Delsarte–Yudin and Cohn–Woo three-point bounds for 36 axes on ℝP⁶ with the image-screened repulsion 1/r − 1/√(r² + 1)

N = 36 undirected axes in ℝ⁷ act as classical particles. Two at an angle θ have the distance r = sin θ. The energy E sums 1/r − 1/√(r² + 1) over all 630 pairs, and E₀ is its minimum.

Bounds are rounded outwards (lower ones down, upper ones up). The percentages that pairs and triples leave or close come from the printed bounds.

Write 1/r − 1/√(r² + 1) as f(t), with t = cos²θ. The zonal polynomials of ℝP⁶ are P₁ = (7t − 1)/6, P₂ = (33t² − 18t + 1)/16, P₃ = (143t³ − 143t² + 33t − 1)/32, P₄ = (4199t⁴ − 6188t³ + 2730t² − 364t + 7)/384, … By the addition theorem, each structure factor S_k = 1 + (1/18) Σ_pairs P_k(t) is a sum of squares. For h = Σ c_k P_k,
E = 648 c₀ − 18 h(1) + Σ_pairs (f − h) + 18 Σ_(k≥1) c_k S_k,
so E₀ ≥ 648 c₀ − 18 h(1) if h ≤ f and c₁, c₂, … ≥ 0.

Where should h touch f? The uniform moments are ⟨t^j⟩ = 1/7, 1/21, 5/231, … If S₁ to S_m vanished, a particle's 35 partners would have Σ t^j = 36⟨t^j⟩ − 1 = 29/7, 5/7, −17/77, … up to j = m. Rule m, the Gauss or Radau quadrature for these sums, puts w partners at each root t of a polynomial. As f's derivatives are nonnegative, its Hermite interpolant there is an h ≤ f. Each has c_k ≥ 0, and proves E₀ ≥ 18 Σ w f. The last column is the rule's own 1 + Σ w P_(m+1)(t), which no real configuration can make negative. All entries are calculated from the unrounded t and w.
m | polynomial | t (w) | f(t) | lower bound | S_(m+1)
1 | 245t − 29 | 0.118 (35) | 0.3360 | 211.68 | −0.46
2 | t(29t − 5) | 0 (10.97), 5/29 (24.03) | 0.2929, 0.3595 | 213.3453 | 1.5
At m = 3, 11t² + 15t − 2 has a root outside (0, 1). Rule 2 has S₄ = 1.0, S₅ = 0.68, S₆ = 1.3, S₇ = 0.80, S₈ = 1.0, and nothing negative up to k = 14, so by duality those degrees add nothing.

For an explicit h of degree 2, round the nodes to 0, 0.17, 0.17 (doubled where h is tangent). Calculated unrounded and shown to 7 decimals, f's divided differences are
order 0: 0.2928932, 0.3584213, 0.3584213
order 1: 0.3854595, 0.4592575
order 2: 0.4341058
h = 0.2928932 + 0.3854595t + 0.4341058t(t − 0.17)
= 0.2928932 + 0.3116615t + 0.4341058t²
= 0.358088 + 0.470097 P₁ + 0.2104755 P₂.
Here f − h = t(t − 0.17)² f⁽³⁾(ξ)/6 ≥ 0, h(1) = 1.0386605 and E₀ ≥ 213.345.

Could real particles follow rule 2? Call its shells A, B. The polynomials ℓ_a = Σ ℓ_ak P_k that are 1 on shell a and 0 on the others are 0.1714 − 4.9714 P₁, 0.8286 + 4.9714 P₁. Sums of their products would be uniform averages, so a pair in shell c, at t, would carry 36 Σ ℓ_ak ℓ_bk P_k(t)/n_k − ℓ_a(1)δ_bc − ℓ_b(1)δ_ac triangles with the other sides a and b, where n_k = 1, 27 counts harmonics. The table uses the unrounded t and ℓ.
ab on c | Gram determinant (best signs) | count
AA on A | 1 | 5.166
AB on A | 0.828 | 4.806
BB on A | 0.655 | 19.223
AA on B | 0.828 | 2.194
AB on B | 0.655 | 8.777
BB on B | 0.626 | 14.251
The counts aren't all integers.

For three distinct particles x, y, z let u = x·y, v = x·z, p = y·z − uv and q = (1 − u²)(1 − v²). The zonal polynomials of the azimuths about x become Q₀ = 1, Q₁ = p, Q₂ = (6p² − q)/5, Q₃ = (8p³ − 3pq)/5, Q₄ = (80p⁴ − 48p²q + 3q²)/35, Q₅ = (24p⁵ − 20p³q + 3pq²)/7, … Averaged over triples, for i, j of the parity of k, M_k[i, j] = 34⟨u^i v^j Q_k⟩ + ⟨u^(i+j) (1 − u²)^k⟩ is positive semidefinite, by the same addition theorem, and the Gram determinant requires q ≥ p². A semidefinite program adds this up to total degree D, and interval arithmetic verifies its bound (D = 20 lost precision and is left out).
D | moments | nearest shells t (w) with w > 0.06, uncertified | lower bound | seconds
8 | 14 | 0 (11), 0.17 (24) | no gain | 0.3
12 | 33 | 0 (11), 0.17 (24) | no gain | 0.5
16 | 63 | 0 (11), 0.17 (24) | no gain | 1.4

The best of 1000 numerical descents has, numerically, the same distances around every particle. Its pairs lie at t = 0.020 (×252), 0.184 (×378), where f = 0.2996, 0.3648 (at the unrounded t). Its verified energy gives 213.3453 ≤ E₀ ≤ 213.3984. Random positions average 231.94, so the correlation energy (the amount that the upper bound saves) is 18.54. Pairs alone leave 0.29% of the correlation energy. Triples close 0% of that at D = 8, 0% at D = 12 and 0% at D = 16, leaving 0.29%.